TM gap above band 5 of a rectangular photonic crystal of square rods, with plane group p2mm

Light in the plane of an infinite crystal obeys −∇²E = (2πν)² εE, for the field perpendicular to the plane, where ν is 1 over the vacuum wavelength. The cell is spanned by perpendicular vectors of lengths 1 and 1.5. With centres in fractional coordinates, ε = 12 in a square of side 0.2 (parallel to the axes) centred at (0, 0); ε = 12 in squares of side 0.16 (parallel to the axes) centred at (0.2, 1/4), (0.2, 3/4), (0.8, 1/4) and (0.8, 3/4); and ε = 1 elsewhere. Bound max ν₅(k) and min ν₆(k) over the Brillouin zone.

Bounds, including that on |k|, are rounded outwards (lower ones down, upper ones up). So are the percentages that bound gap/midgap, which come from the printed bounds on ν.

Wave vectors are listed in the reciprocal basis, so exp(2πi G·r) is periodic for integers G = (h, j), and |G|² = h² + (4/9)j². The squares fill f = 0.2²/1.5 ≈ 0.02667 and 4×0.16²/1.5 ≈ 0.06827 of the cell. So ε has mean 2.044 and Fourier coefficients 11 × Σ f F S, where F is the product of sin x/x at x = π × side × each Cartesian component of G, and S is the mean of exp(−2πi G·r) over the centres. These are the first few, with each entry calculated from unrounded values:

G | G² | F | S | coefficient
(0, 1) | 4/9 | 0.971, 0.981 | 1, 0 | 0.285
(1, 0) | 1 | 0.935, 0.958 | 1, 0.309 | 0.497
(1, 1) | 13/9 | 0.908, 0.941 | 1, 0 | 0.266
(0, 2) | 16/9 | 0.887, 0.927 | 1, −1 | −0.436
(1, 2) | 25/9 | 0.830, 0.888 | 1, −0.309 | 0.037
(2, 0) | 4 | 0.757, 0.840 | 1, −0.809 | −0.288
(0, 3) | 4 | 0.757, 0.840 | 1, 0 | 0.222

Write [g] for a function's matrix in the kept plane waves. Ritz's method, with [ε], gives upper bounds. By Cauchy–Schwarz, multiplication by a positive g is at least the operator that is [1/g]⁻¹ on those waves and 0 on the rest. Apply that to g = c − ε, with a constant c > 12. The omitted waves then decouple and see ε = c. So replacing [ε] by c − [1/g]⁻¹ gives lower bounds, so long as each omitted wave has |k + G|² ≥ cν².

Symmetry and time reversal leave 1/4 of the zone, a quadrilateral with corners Γ = (0, 0), Y = (0, 1/2), X = (1/2, 0) and S = (1/2, 1/2). There |k| ≤ 0.601, so c = (least omitted |G| − 0.601)²/0.86², rounded down, serves up to ν = 0.86. Where a coarse search puts the edges:

waves | next G² | c | ν₅ at Γ | ν₆ at Y | time
15 | 4 | 2.64 | ≤ 0.649, no lower bound | ≤ 0.790, no lower bound | 5 ms
47 | 97/9 | 9.72 | ≤ 0.590, no lower bound | ≤ 0.763, no lower bound | 8 ms
133 | 256/9 | 30.2 | [0.556, 0.573] | [0.730, 0.745] | 46 ms
349 | 676/9 | 87.9 | [0.5677, 0.5716] | [0.7399, 0.7421] | 0.4 s

With 349 waves, the symmetry points and corners have:

k | vacuum ν² | ν₅ | ν₆
Γ | 0, 4/9 (×2), 1 (×2), 13/9 (×4) | [0.567, 0.572] | [0.750, 0.753]
Y | 1/9 (×2), 1 (×2), 10/9 (×4) | [0.556, 0.561] | [0.739, 0.743]
X | 1/4 (×2), 25/36 (×4) | [0.504, 0.508] | [0.775, 0.778]
S | 13/36 (×4), 5/4 (×4) | [0.533, 0.537] | [0.796, 0.800]

The quadratic form is convex in k. So on a triangle, the top Ritz value in the centre's five lowest states is greatest at a corner, and bounds ν₅ from above. Five triangles give ν₅ ≤ 0.6052:

corners | its ν there
Γ, Y, (1/4, 1/4) | 0.5853, 0.5720, 0.5546
Γ, X, (1/4, 1/4) | 0.6052, 0.5312, 0.5437
(1/4, 1/4), Y, (1/4, 1/2) | 0.5436, 0.5851, 0.5436
(1/4, 1/4), (1/4, 1/2), S | 0.5483, 0.5430, 0.5451
(1/4, 1/4), X, S | 0.5466, 0.5354, 0.5569

For ν₆, take the lower-bound form, replace it by its tangent in k at the centre, and add a large penalty, of rank five, on its own five lowest states there. The least eigenvalue is then at most ν₆², and concave in k, so it's least at a corner. Five triangles give ν₆ ≥ 0.7088:

corners | its ν there
Γ, Y, (1/4, 1/4) | 0.7206, 0.7088, 0.7499
Γ, X, (1/4, 1/4) | 0.7139, 0.7292, 0.7529
(1/4, 1/4), Y, (1/4, 1/2) | 0.7508, 0.7215, 0.7612
(1/4, 1/4), (1/4, 1/2), S | 0.7483, 0.7616, 0.7804
(1/4, 1/4), X, S | 0.7476, 0.7433, 0.7764

Now bisect the worst cell repeatedly, each half keeping its parent's bound if that is better.

triangles | max ν₅ ≤ | min ν₆ ≥ | gap/midgap ≥ | time
2 + 2 | 0.6339 | 0.6709 | 5.6% | 0.2 s
5 + 5 | 0.6052 | 0.7088 | 15.7% | 0.7 s
20 + 20 | 0.5731 | 0.7387 | 25.2% | 2.8 s
80 + 80 | 0.5716 | 0.7399 | 25.6% | 10 s

So 0.5716 < ν < 0.7399 has no TM mode. Conversely ν₅ ≥ 0.5677 at Γ and ν₆ ≤ 0.7421 at Y, which encloses both edges and limits the ratio to 26.7%. Before rounding, the cutoff's uncertainty in those two levels makes up nearly all of the enclosures' combined width. Those two Ritz states hold 89% and 35% of their electric energy where ε = 12.

TE modes fill this gap: band 4 runs from below 0.565 at S to above 0.848 at Y.

With 147 waves and other sizes:

side | max ν₅ | min ν₆
0.17, 0.13 | [0.612, 0.647] | [0.762, 0.783]
0.19, 0.15 | [0.568, 0.595] | [0.737, 0.757]
0.21, 0.17 | [0.531, 0.553] | [0.711, 0.732]
0.23, 0.19 | [0.500, 0.520] | [0.680, 0.704]

Raising ε anywhere lowers every frequency, so 0.647 < ν < 0.68 stays free of TM modes even if each side errs independently by up to 0.03.